Two spin-½ fermions in a double well, in one dimension

Two spin-½ fermions (ħ = m = 1) move in the continuum on the whole line, in the potential v(x) = −3 exp(−(x + 1)²) − 2 exp(−(x − 1)²). They have the softened dipolar repulsion w(r) = 1/(r² + 0.5625)^(3/2). E is the lowest singlet, and E′ the lowest triplet.

Bounds, including those on v, orbital energies and Onsager's cost, are rounded outwards (lower ones down, upper ones up). Gaps come from the printed numbers.

Cutting the line at ±6 with Neumann conditions can only lower E, and v ≥ −0.001 outside. With one or two particles out there, their repulsion dropped and the rest bounded as below, the energy is at least −2.153 − 0.001 = −2.154 or −2 × 0.001 = −0.002. So a lower bound for |x| < 6 holds on the whole line, up to −2.154.

Inside the cuts, orbitals 1 to 4 have energies of at least −2.153, −1.289, −0.381, 0.028. Dropping w gives E ≥ −2 × 2.153 = −4.306.

Onsager: w is positive definite, so the two particles with countercharges 0.8 and 0.5 at −1 and 1 have energy ≥ 0, self-terms included. In place of their repulsion, v gains 0.8w(|x + 1|) + 0.5w(|x − 1|), at a cost of ½(2 + 0.8² + 0.5²)w(0) + 0.4w(2) ≤ 3.467. The new levels inside the cuts give E ≥ −2 × 0.950 − 3.467 = −5.367, worse than dropping w.

A preliminary trial state gives E ≤ −3.46. Bazley's inequality w ≥ P[P(w + c)⁻¹P]⁻¹P − c holds for any projection P and shift c > 0. If P keeps the orbital products with energy under the cutoff −3.46 + c, all others stay at or above −3.46, and a finite matrix gives the bound. For the orbitals (1,1) alone, ⟨w⟩ ≈ 1.153 would become 1/0.6604 − 0.7 ≈ 0.814 at c = 0.7. The cutoff −2.76 keeps (1,1) and (1,2), where 1/(w + 0.7) ≈ [[0.660, −0.132], [−0.132, 0.857]]. From unrounded entries and orbital energies, H becomes [[−3.442, 0.240], [0.240, −2.938]], which gives −3.538. The best trial state's main configurations in the first eight orbitals have these uncertified weights.
orbitals | energy | in that matrix's lowest state | in the best trial state (hard-wall orbitals)
(1,1) | −2 × 2.153 = −4.306 | 0.8624 | 0.7364
(1,2) | −2.153 − 1.289 = −3.442 | 0.1376 | 0.1726
(2,2) | −2 × 1.289 = −2.578 | left out | 0.0434
(1,3) | −2.153 − 0.381 = −2.534 | left out | 0.0363
(2,3) | −1.289 − 0.381 = −1.670 | left out | 0.0026
(3,3) | −2 × 0.381 = −0.762 | left out | 0.0020
(1,4) | −2.153 + 0.028 = −2.125 | left out | 0.0017
all others | – | under 0.0005 | 0.0050

Rayleigh–Ritz with walls at ±6 gives upper bounds, and gaps are relative to w's effect, 0.845.
c | cutoff | Neumann states | lower | upper | gap | time
0.7 | −2.76 | 2 | −3.54 | −3.27 | 32% | 50 ms
1.5 | −1.96 | 6 | −3.485 | −3.429 | 6.6% | 40 ms
3 | −0.46 | 16 | −3.467 | −3.451 | 1.9% | 50 ms
5 | 1.54 | 42 | −3.4624 | −3.4570 | 0.64% | 60 ms
10 | 6.54 | 104 | −3.46089 | −3.46006 | 0.098% | 80 ms
30 | 26.54 | 346 | −3.460678 | −3.460664 | 0.0017% | 0.25 s
Neumann cuts at ±2 give −3.781 inside and −3.401 outside, and walls there give −3.093. Neumann cuts at ±4 give −3.462 inside and −2.154 outside, and walls there give −3.460. Altogether −3.460678 ≤ E ≤ −3.460664.

The same method encloses the other state.
state | bound without w (inside the cuts) | main orbitals and weight | lower | upper | minus E
lowest triplet | −3.442 | (1,2), 98% | −3.226690 | −3.226675 | [0.233974, 0.234003]

Other repulsions give:
w | E | E′ − E
0.1/(r² + 0.5625)^(3/2) | [−4.19156, −4.19155] | [0.77489, 0.77491]
0.25/(r² + 0.5625)^(3/2) | [−4.03269, −4.03267] | [0.65110, 0.65114]
0.5/(r² + 0.5625)^(3/2) | [−3.79920, −3.79918] | [0.47280, 0.47284]
1.5/(r² + 0.5625)^(3/2) | [−3.25774, −3.25772] | [0.11905, 0.11910]